Four strictly correlated electrons in a row of three Gaussian dots

On a continuous line, the density ρ is a sum of normalized peaks, with weights 1.75 for exp(−0.25x²), 1.25 for exp(−2(x − 3)²) and 1 for exp(−0.25(x − 5)²). Pairs at distance d repel with w = 1/(d + 1). V is the least mean repulsion of any plan, a joint distribution of the four positions with density ρ.

Bounds on the repulsion are rounded outwards (lower ones down, upper ones up), but the terms of a sum to the nearest. Gaps come from the printed numbers.

Let N(x) be the mean number to the left of x. For falling, convex w, Seidl's plan is optimal (Colombo, De Pascale and Di Marino): draw t uniformly from (0, 1), and put the electrons where N(x) = t, t + 1, t + 2 and t + 3. It keeps the count in every interval as steady as whole numbers allow. Here the electrons' territories meet at x = 0.25, 2.60 and 3.59.

To bound its energy, cut t into K equal slices. Since w is convex, a pair's mean repulsion in a slice is at least w at its mean distance (Jensen), and at most the chord of w there, drawn across all distances that the positions' ranges allow (w at the least, if they are unbounded). For K = 5, with the chords from unrounded positions:
t | ranges of the positions | mean positions | repulsion ≥ | ≤
0 to 0.2 | −∞ to −1.70, 0.25 to 0.68, 2.60 to 2.80, 3.59 to 3.98 | −2.391, 0.464, 2.703, 3.764 | 0.2594 + 0.1641 + 0.1398 + 0.3087 + 0.2326 + 0.4852 ≥ 1.589 | 1.728
0.2 to 0.4 | −1.70 to −1.05, 0.68 to 1.18, 2.80 to 2.98, 3.98 to 4.65 | −1.35, 0.92, 2.89, 4.30 | 0.3058 + 0.1908 + 0.1504 + 0.3367 + 0.2283 + 0.4149 ≥ 1.626 | 1.661
0.4 to 0.6 | −1.05 to −0.57, 1.18 to 1.82, 2.98 to 3.15, 4.65 to 5.36 | −0.80, 1.49, 3.07, 5.00 | 0.30395 + 0.20534 + 0.14706 + 0.38760 + 0.22173 + 0.34130 ≥ 1.606 | 1.641
0.6 to 0.8 | −0.57 to −0.15, 1.82 to 2.32, 3.15 to 3.35, 5.36 to 6.19 | −0.36, 2.10, 3.25, 5.75 | 0.2890 + 0.2169 + 0.1406 + 0.4651 + 0.2151 + 0.2857 ≥ 1.612 | 1.643
0.8 to 1 | −0.15 to 0.25, 2.32 to 2.60, 3.35 to 3.59, 6.19 to ∞ | 0.05, 2.47, 3.46, 6.98 | 0.2924 + 0.2268 + 0.1261 + 0.5025 + 0.1815 + 0.2212 ≥ 1.550 | 1.674

Averaging over the slices, with the last upper bound standing for V in gap/V:
K | V ≥ | V ≤ | gap/V | time
1 | 1.55 | 3.67 | 132% | 0.01 s
2 | 1.58 | 1.99 | 26% | 0.02 s
5 | 1.5966 | 1.6694 | 4.5% | 0.04 s
20 | 1.6001 | 1.6075 | 0.46% | 0.1 s
100 | 1.60048 | 1.60122 | 0.046% | 0.7 s
500 | 1.600525 | 1.600617 | 0.0057% | 3 s

The dual certificate is the Kantorovich potential u, whose slope at x is the leftward force from the other electrons when one is at x. With u(−∞) = 0, uncertified and from unrounded positions:
x | ρ | N(x) | the others | u′ | u
−3 | 0.052 | 0.030 | 0.3, 2.6, 3.6 | 0.09 | 0.52
−2 | 0.18 | 0.138 | 0.5, 2.7, 3.8 | 0.13 | 0.63
−1 | 0.38 | 0.420 | 1.2, 3.0, 4.7 | 0.16 | 0.78
0 | 0.49 | 0.875 | 2.4, 3.4, 6.6 | 0.15 | 0.93
1 | 0.39 | 1.333 | −1.2, 2.9, 4.4 | 0.07 | 1.03
2 | 0.35 | 1.658 | −0.4, 3.2, 5.6 | 0.17 | 1.14
3 | 1.2 | 2.424 | −1.0, 1.2, 4.7 | −0.04 | 1.28
4 | 0.36 | 3.207 | −1.7, 0.7, 2.8 | −0.28 | 1.05
5 | 0.28 | 3.500 | −0.8, 1.5, 3.1 | −0.19 | 0.82
6 | 0.22 | 3.760 | −0.2, 2.2, 3.3 | −0.14 | 0.66
7 | 0.10 | 3.921 | 0.1, 2.5, 3.5 | −0.10 | 0.54
8 | 0.030 | 3.983 | 0.2, 2.6, 3.6 | −0.07 | 0.46

Moving the peaks, with their shapes fixed (K = 200):
centres | V ≥ | V ≤
0, 1.5, 2.5 | 2.18687 | 2.18727
0, 2.25, 3.75 | 1.87154 | 1.87188
0, 4.5, 7.5 | 1.23943 | 1.23968
0, 6, 10 | 1.03075 | 1.03100